Weighted cluster bounds for the site-dependent Hubbard model on a two-dimensional net with 16-rings and five sites per cell at n = 1

Spin-½ electrons move on an infinite two-dimensional lattice with sites A, B, C, D and E in each cell. Each cell's bonds, with the far end's cell offset in brackets, are of two types:
  α: A–E, B–C, A–E(0,1), B–C(1,1)
  β: B–D, D–E
Coordination numbers are 2 for A, C and D, and 3 for B and E.

  H = −Σ_bonds t T_ij + Σ_sites (U/2) q_i²,

with T_ij = Σ_σ (c†_iσ c_jσ + h.c.) and q_i = n_i − 1. Here t = 1; U = 0 on A, C and D; U = 8 on B and E. There is n = 1 electron per site, and e is the ground-state energy per site. How well do clusters of 2 to 8 sites, and stars, bound e from below?

Bounds are rounded outwards (lower ones down, upper ones up), and levels are rounded down unless marked “about”; a tiny safety margin can shift even round values. Unless stated otherwise, gaps and percentages come from the printed numbers.

Single bonds. Sharing each site's terms equally among its bonds writes H as a sum of two-site operators h.
  α, 4 per cell (1 = A, 2 = E): h = −T_12 + (4/3) q_2². Its covalent and even ionic singlets form [[0, −2], [−2, 4/3]]. With N = 0 to 4 electrons the lowest levels are 4/3, 2/3 − (1/3)√13 ≥ −0.5352, 2/3 − (2/3)√10 ≥ −1.4416, 2/3 − (1/3)√13 ≥ −0.5352 and 4/3.
  β, 2 per cell (1 = B, 2 = D): h = −T_12 + (4/3) q_1². Its covalent and even ionic singlets form [[0, −2], [−2, 4/3]]. The levels are 4/3, 2/3 − (1/3)√13 ≥ −0.5352, 2/3 − (2/3)√10 ≥ −1.4416, 2/3 − (1/3)√13 ≥ −0.5352 and 4/3.
The minima add, so e ≥ [4 × (−1.4416) + 2 × (−1.4416)]/5 ≥ −1.7300.

Stars. Give each site its own terms and half of each of its bonds. Its neighbours then enter through a single orbital 2, with hopping ½√(Σt²).
  A and C: Σt² = 2 × 1², so h = −√0.5 T_12, with lowest levels 0, −0.5√2 ≥ −0.7072, −√2 ≥ −1.4143, −0.5√2 ≥ −0.7072 and 0 for N = 0 to 4.
  B and E: Σt² = 3 × 1², so h = −√0.75 T_12 + 4 q_1², with lowest levels 4, 2 − 0.5√19 ≥ −0.1795, 2 − √7 ≥ −0.6458, 2 − 0.5√19 ≥ −0.1795 and 4 for N = 0 to 4.
  D: Σt² = 2 × 1², so h = −√0.5 T_12, with lowest levels 0, −0.5√2 ≥ −0.7072, −√2 ≥ −1.4143, −0.5√2 ≥ −0.7072 and 0 for N = 0 to 4.
So e ≥ [2 × (−1.4143) + 2 × (−0.6458) − 1.4143]/5 = −1.1069.

Upper bounds come from trial states. Uncorrelated sites, filled at random so as to minimize just the on-site terms, have energy 0. A Hartree–Fock state (local spins up to 0.31, hardly any net spin) gives e ≤ −0.5627. Separate strips holding 17/18 of the bonds, in matrix-product states of bond dimension 120, give e ≤ −0.6650. A gap is the distance from a lower bound to −0.6650, relative to the energy 0.6650 gained over the uncorrelated sites.

Anderson's clusters. Averaging a ground state over the lattice's symmetries keeps its energy and gives equivalent terms equal means. The equivalent sites are A ~ C and B ~ E. So if a cluster operator h has the same total coefficient, for each type of term, as one cell of H, then 5e = ⟨h⟩, which is at least the lowest level λ of h over all sectors of particle number and Sᶻ. Particle–hole symmetry makes a chemical potential unnecessary. A cluster's means refer to the lowest state of h, or to a mixture if there are several. The table gives the lower bound on e when each total is shared equally, and when the shares are optimized. Sites are named by position, so B10 is site B of cell (1,0).
row | sites | shape | bonds | largest sector | equal weights | optimized | gap | seconds
(a) | A00 D00 E00 | path | 1α 1β | 9 | −1.1596 | −1.1596 | 74% | <0.1
(b) | A00 B00 D00 E00 | path | 1α 2β | 36 | −1.4562 | −1.1596 | 74% | <0.1
(c) | A00 A01 D01 E01 | star | 2α 1β | 36 | −0.8001 | −0.8001 | 20% | <0.1
(d) | A00 B00 C00 D00 E00 | path | 2α 2β | 100 | −1.1517 | −1.1517 | 73% | <0.1
(e) | A00 A01 B01 D01 E01 | tree | 2α 2β | 100 | −1.0188 | −0.8001 | 20% | 0.1
(f) | A00 B00 C00 D00 E00 C11 | tree | 3α 2β | 400 | −0.9078 | −0.8001 | 20% | 0.4
(g) | A00 E00 A01 B01 D01 E01 | tree | 3α 2β | 400 | −1.0698 | −0.8001 | 20% | 0.6
(h) | A00 A01 B01 C01 D01 E01 C12 | tree | 4α 2β | 1225 | −0.7839 | −0.7839 | 18% | 0.3
(i) | A00 E00 A01 B01 D01 E01 E02 | tree | 4α 2β | 1225 | −1.0431 | −0.8001 | 20% | 1
(j) | A00 E00 A01 B01 C01 D01 E01 C12 | tree | 5α 2β | 4900 | −0.8817 | −0.7839 | 18% | 14
With equal weights (b), (d), (e), (f), (g), (i) and (j) each lose to some smaller cluster.

Number the sites as listed, from 1. Row (b) has bonds α 14, β 23 34. Its optimized weights round to
  h = −4 T_14 − 2 T_34 + 8 q_4².
With 0, 1, 2, … electrons the lowest levels are about 8.00, −2.00, −5.798, −5.798, −5.798, −5.798, −5.798, −2.00, 8.00. The proved minimum gives e ≥ −5.7980/5 = −1.1596.

Row (e) has bonds α 15 25, β 34 45. In its certificate, h is the sum over rows of the coefficient times the average of the operators.
operators | equal share | mean at equal shares (uncertified) | optimized coefficient, rounded
T_ij on β bonds, total −2:
  T_34 | 1/2 | 1.34 | 0
  T_45 | 1/2 | 0.52 | −2
q_i² on B and E, total 8:
  q_3² | 1/2 | 0.14 | 0
  q_5² | 1/2 | 0.34 | 8
The terms that leave no choice add −4(T_15 + T_25)/2.
The levels are about 8.00, −1.29, −4.000, −4.000, −4.000, −4.000, −4.000, −4.000, −4.000, −1.29, 8.00. The proved minimum gives e ≥ −4.0001/5 ≥ −0.8001. Equal weights let ⟨T_34⟩ exceed ⟨T_45⟩ by 0.82, and the optimum brings both to about 1.00. Site 3 ends up unused.

Reweighting (e) gains 0.2187, or 62% of its gap at equal weights. By the unrounded bounds of separate runs, reweighting only q_i² gives 20% of that gain and only T_ij gives 18%.

The gap 0.1351 of (e) splits among the terms of H by the difference of their uncertified means:
term | coefficient per site | mean in the bound | in the best trial state | part of the gap
T_ij on α bonds | −0.8 | 1.000 | 0.799 | 0.161
T_ij on β bonds | −0.4 | 1.000 | 0.952 | 0.019
q_i² on B and E | 1.6 | 0.250 | 0.222 | −0.045

Result: −0.7839 ≤ e ≤ −0.6650, a gap of 18%. The lower bound comes from row (h), by a separate certificate that is not shown. The best mean-field energy found, −0.5627, is too high by 0.1023 to 0.2212.